A ground-state bootstrap for a spin-½ chain with XXZ, ZXX, XZX, XZZ and ZZX terms

Each site n ∈ ℤ has a spin ½, with Pauli matrices Xₙ, Yₙ, Zₙ, and

H = Σₙ [XₙXₙ₊₁Zₙ₊₂ + ZₙXₙ₊₁Xₙ₊₂ − 0.5 (XₙZₙ₊₁Xₙ₊₂ + XₙZₙ₊₁Zₙ₊₂ + ZₙZₙ₊₁Xₙ₊₂)].

Without a trial state, bound ⟨XₙZₙ₊₁Xₙ₊₂⟩ and the energy per site, e, in every translation-invariant ground state.

Bounds are rounded outwards (lower ones down, upper ones up). Widths and percentages come from the printed bounds.

A ground state is stationary and no local operator A can lower its energy, so ⟨[H, A]⟩ = 0 and ⟨A†[H, A]⟩ ≥ 0. Here

[H, Xₙ] = 2i(Xₙ₋₂Xₙ₋₁Yₙ − 0.5Xₙ₋₂Zₙ₋₁Yₙ − 0.5Xₙ₋₁YₙXₙ₊₁ − 0.5Xₙ₋₁YₙZₙ₊₁ − 0.5Zₙ₋₁YₙXₙ₊₁ + YₙXₙ₊₁Xₙ₊₂ − 0.5YₙZₙ₊₁Xₙ₊₂),
[H, Yₙ] = 2i(−Xₙ₋₂Xₙ₋₁Xₙ + 0.5Xₙ₋₂Zₙ₋₁Xₙ − 0.5Xₙ₋₂Zₙ₋₁Zₙ + Zₙ₋₂Xₙ₋₁Zₙ − 0.5Zₙ₋₂Zₙ₋₁Zₙ + 0.5Xₙ₋₁XₙXₙ₊₁ + 0.5Xₙ₋₁XₙZₙ₊₁ + Xₙ₋₁ZₙZₙ₊₁ + 0.5Zₙ₋₁XₙXₙ₊₁ + Zₙ₋₁ZₙXₙ₊₁ − XₙXₙ₊₁Xₙ₊₂ + 0.5XₙZₙ₊₁Xₙ₊₂ + ZₙXₙ₊₁Zₙ₊₂ − 0.5ZₙZₙ₊₁Xₙ₊₂ − 0.5ZₙZₙ₊₁Zₙ₊₂),
[H, Zₙ] = 2i(0.5Xₙ₋₂Zₙ₋₁Yₙ − Zₙ₋₂Xₙ₋₁Yₙ + 0.5Zₙ₋₂Zₙ₋₁Yₙ − Xₙ₋₁YₙZₙ₊₁ − Zₙ₋₁YₙXₙ₊₁ − YₙXₙ₊₁Zₙ₊₂ + 0.5YₙZₙ₊₁Xₙ₊₂ + 0.5YₙZₙ₊₁Zₙ₊₂).

A semidefinite program over locally translation-invariant density matrices on three spins gives only ⟨XₙZₙ₊₁Xₙ₊₂⟩ ≥ −1. Each line adds one equation, or the real part of one inequality, rescaled and with its strings translated to the origin. It was picked for its gain and brevity, from up to 12 violated ones tried at that step. Its value at the previous optimum and the program's new bound follow. Any last steps that gained almost nothing are left out.
- A = X₁X₂ + Z₁Z₂: ⟨5X₁X₂Z₃ − 7X₁Z₂X₃ − 2X₁Z₂Z₃ + 5Z₁X₂X₃ + 2Z₁X₂Z₃ − 2Z₁Z₂X₃⟩ ≤ 0 (was 7.00), and still ⟨XₙZₙ₊₁Xₙ₊₂⟩ ≥ −1.
- A = Y₁: ⟨3X₁X₂X₃ − X₁X₂Z₃ − 2X₁Z₂X₃ − X₁Z₂Z₃ − Z₁X₂X₃ − 4Z₁X₂Z₃ − Z₁Z₂X₃ + 2Z₁Z₂Z₃⟩ = 0 (was 4.79), and now ⟨XₙZₙ₊₁Xₙ₊₂⟩ ≥ −0.890.

Starting afresh from ⟨XₙZₙ₊₁Xₙ₊₂⟩ ≤ 1:
- A = X₁X₂ − Z₁Z₂: ⟨3X₁X₂Z₃ + X₁Z₂X₃ − 2X₁Z₂Z₃ + 3Z₁X₂X₃ − 2Z₁X₂Z₃ − 2Z₁Z₂X₃⟩ ≤ 0 (was 1.00), and still ⟨XₙZₙ₊₁Xₙ₊₂⟩ ≤ 1.
- A = Y₁: ⟨3X₁X₂X₃ − X₁X₂Z₃ − 2X₁Z₂X₃ − X₁Z₂Z₃ − Z₁X₂X₃ − 4Z₁X₂Z₃ − Z₁Z₂X₃ + 2Z₁Z₂Z₃⟩ = 0 (was −1.70), and now ⟨XₙZₙ₊₁Xₙ₊₂⟩ ≤ 0.990.
- A = 2X₁X₂ − X₁Z₂ − 2Z₁Z₂: ⟨4X₁X₂X₃ + 30X₁X₂Z₃ + 11X₁Z₂X₃ − 15X₁Z₂Z₃ + 26Z₁X₂X₃ − 8Z₁X₂Z₃ − 17Z₁Z₂X₃ + 4Z₁Z₂Z₃⟩ ≤ 0 (was 3.78), and now ⟨XₙZₙ₊₁Xₙ₊₂⟩ ≤ 0.986.

Starting afresh from e ≤ 2.693:
- A = Y₁ − 2Y₂: ⟨8X₁X₂X₃ − 34X₁X₂Z₃ + 31X₁Z₂X₃ + 15X₁Z₂Z₃ − 34Z₁X₂X₃ − 8Z₁X₂Z₃ + 15Z₁Z₂X₃ − 16Z₁Z₂Z₃⟩ ≥ 0 (was −123.86), and now e ≤ 1.042.
- A = Y₁ + 2Y₂: ⟨8X₁X₂X₃ + 26X₁X₂Z₃ + X₁Z₂X₃ − 15X₁Z₂Z₃ + 26Z₁X₂X₃ − 8Z₁X₂Z₃ − 15Z₁Z₂X₃ − 16Z₁Z₂Z₃⟩ ≤ 0 (was 62.51), and now e ≤ 0.001.

The state may be averaged over complex conjugation and over the Pauli strings that commute with H, which settles many equations. With the remaining ones that fit the window (for single strings A within it), and the inequalities of all A on k adjacent spins, the bounds are as follows. Widths are those of e, relative to the estimate |e| ≈ 1.43265 from the trial state below.

spins | k | equations | ⟨XₙZₙ₊₁Xₙ₊₂⟩ | e | width / |e| | time
3 | 2 | 1 | −0.888 to 0.985 | −2.693 to 0.001 | 188% | 0.07 s
4 | 2 | 1 | −0.711 to 0.909 | −1.654 to 0.001 | 116% | 0.08 s
5 | 3 | 2 | −0.542 to 0.743 | −1.608 to −0.578 | 72% | 0.3 s
6 | 4 | 28 | −0.243 to 0.668 | −1.608 to −0.842 | 53% | 10 s

A matrix-product state of bond dimension 32 has ⟨XₙZₙ₊₁Xₙ₊₂⟩ = 0.5533 and proves e ≤ −1.43265. On six spins:

conditions | ⟨XₙZₙ₊₁Xₙ₊₂⟩
equations only | −0.758 to 0.758
equations, k = 1 | −0.662 to 0.758
equations, k = 2 | −0.581 to 0.739
equations, k = 3 | −0.443 to 0.677
equations, k = 4 | −0.243 to 0.668
e ≤ −1.43265 only | 0.028 to 0.856
equations, k = 4, e ≤ −1.43265 | 0.281 to 0.668

On six spins positivity alone gives e ≥ −1.608, and commutators add nothing to these digits. Without a trial state, the best bounds are −0.243 ≤ ⟨XₙZₙ₊₁Xₙ₊₂⟩ ≤ 0.668 and −1.608 ≤ e ≤ −0.842. They come from the first table's row for six spins. The programs' certificates are not printed.